A particle in a polyiamond of 22 triangles

·· ▲A ·· ▲B ▼C ▲D ··
▲E ▼F ▲G ▼H ▲I ▼J ▲K
▼L ▲M ▼N ▲O ▼P ▲Q ▼R
·· ▼S ▲T ▼U ▲V ·· ··

These equilateral triangles of side 1 are joined along their common edges. Bound the lowest eigenvalue λ₁ of the continuum −∇² with hard walls. How much must be known about the higher levels?

Bounds are rounded outwards (lower ones down, upper ones up), and the tabulated levels μ are rounded down and Ritz values up. Gaps come from the printed bounds.

The area is 11√3/2, so Faber–Krahn gives λ₁ ≥ 1.907. Along the three lattice directions, chord lengths ℓ are at most (4, 4, 4) in G, N and O; (4, 4, 3) in H, I, J, M and P; (4, 4, 2) in F and U. Each chord costs at least π²/ℓ², |∇ψ|² is 2/3 of the three squared derivatives' sum, and no triangle, listed or not, has a smaller Σ1/ℓ² than the first, so λ₁ ≥ (2π²/3)(1/16 + 1/16 + 1/16) ≥ 1.233.

Crouzeix–Raviart functions are linear on each triangle and match only at edge midpoints. Their lowest level μ obeys μu = 16u − 4s, where s sums u over the other edges of an edge's two triangles. By Collatz–Wielandt, the largest s/u for any positive u on the 26 inner edges bounds μ from below:

edge | u | s | s/u ≤
AF | 18 | 21 + 42 = 63 | 3.500
BC | 13 | 33 + 10 = 43 | 3.308
BH | 33 | 13 + 52 + 50 = 115 | 3.485
CD | 10 | 13 + 20 = 33 | 3.300
DJ | 20 | 10 + 40 + 20 = 70 | 3.500
EF | 21 | 18 + 13 + 42 = 73 | 3.477
EL | 13 | 21 + 24 = 45 | 3.462
FG | 42 | 18 + 21 + 52 + 56 = 147 | 3.500
GH | 52 | 33 + 42 + 56 + 50 = 181 | 3.481
GN | 56 | 42 + 52 + 46 + 56 = 196 | 3.500
HI | 50 | 33 + 52 + 40 + 50 = 175 | 3.500
IJ | 40 | 20 + 50 + 50 + 20 = 140 | 3.500
IP | 50 | 50 + 40 + 52 + 33 = 175 | 3.500
JK | 20 | 20 + 40 + 10 = 70 | 3.500
KR | 10 | 20 + 13 = 33 | 3.300
LM | 24 | 13 + 46 + 24 = 83 | 3.459
MN | 46 | 56 + 24 + 24 + 56 = 160 | 3.479
MS | 24 | 24 + 46 + 13 = 83 | 3.459
NO | 56 | 56 + 46 + 52 + 42 = 196 | 3.500
OP | 52 | 50 + 56 + 42 + 33 = 181 | 3.481
OU | 42 | 56 + 52 + 21 + 18 = 147 | 3.500
PQ | 33 | 50 + 52 + 13 = 115 | 3.485
QR | 13 | 10 + 33 = 43 | 3.308
ST | 13 | 24 + 21 = 45 | 3.462
TU | 21 | 42 + 13 + 18 = 73 | 3.477
UV | 18 | 42 + 21 = 63 | 3.500

So μ ≥ 16 − 4×7/2 = 2, from AF, DJ, FG, GN, HI, IJ, IP, JK, NO, OU and UV. Liu's bound 1/λ₁ ≤ 1/μ + (0.1893h)² allows for what such functions miss on triangles of side h. With h = 1 it gives λ₁ ≥ 1.866. From above, take a continuous piecewise linear ψ with these values on the lattice with h = 1/2, where dots lie on the wall:

         ·       ·   ·   ·
       ·   ·   ·   5   5   ·
     ·   3   ·   9  11   7   ·
   ·   6  10  14  17  14   7   ·
 ·   5  12  17  19  17  11   5   ·
   ·   8  15  17  14   9   5   ·
     ·   8  12  10   ·   ·   ·
       ·   5   6   3   ·
         ·   ·   ·   ·   ·

With Σψ² = 3688 and Σψψ′ = 9351 over neighbouring pairs, λ₁ ≤ 32(11064 − 9351)/(11064 + 9351) ≤ 2.686. On finer meshes, the same two methods give:

h | edges | μ | lower | upper | gap/upper | time
1/2 | 118 | 2.2644 | 2.219 | 2.677 | 17% | 10 ms
1/4 | 500 | 2.35942 | 2.347 | 2.516 | 6.7% | 20 ms
1/8 | 2056 | 2.3993 | 2.396 | 2.462 | 2.7% | 60 ms
1/16 | 8336 | 2.416 | 2.415 | 2.442 | 1.1% | 0.5 s (also bounding λ₂ to λ₅)

The finest mesh also proves λ₂ ≥ ρ = 4.64. For a normalized trial state u of energy Λ < ρ and a field σ with div σ = −Λu, let η² = ∫|σ − ∇u|². Lehmann–Goerisch gives 1/λ₁ ≤ 1/Λ + ρη²/(Λ²(ρ − Λ)).

degree | triangles | η² | lower | upper Λ | gap/upper | time
2 | 88 | 0.050 | 2.36 | 2.47 | 4.5% | 10 ms
4 | 88 | 0.013 | 2.409 | 2.437 | 1.1% | 20 ms
2 | 152, graded | 0.0070 | 2.419 | 2.4346 | 0.64% | 20 ms
4 | 216, graded | 6.1×10⁻⁵ | 2.42836 | 2.42849 | 0.0054% | 40 ms

Keep degree 4 without grading, whose lowest Ritz values are 2.437, 4.651, 6.865 and 8.777. With n states, ρ must bound level n + 1 and exceed the n-th of these.

n | source of ρ | ρ | λ₁ ≥ | gap/2.437
1 | two equal discs (Krahn–Szegő) | 3.81 | 2.400 | 1.5%
1 | h = 1/2 | 4.38 | 2.407 | 1.2%
1 | h = 1/4 | 4.57 | 2.408 | 1.2%
1 | h = 1/16 | 4.64 | 2.409 | 1.1%
2 | h = 1/16 | 6.79 | 2.416 | 0.86%
4 | h = 1/16 | 9.04 | 2.418 | 0.78%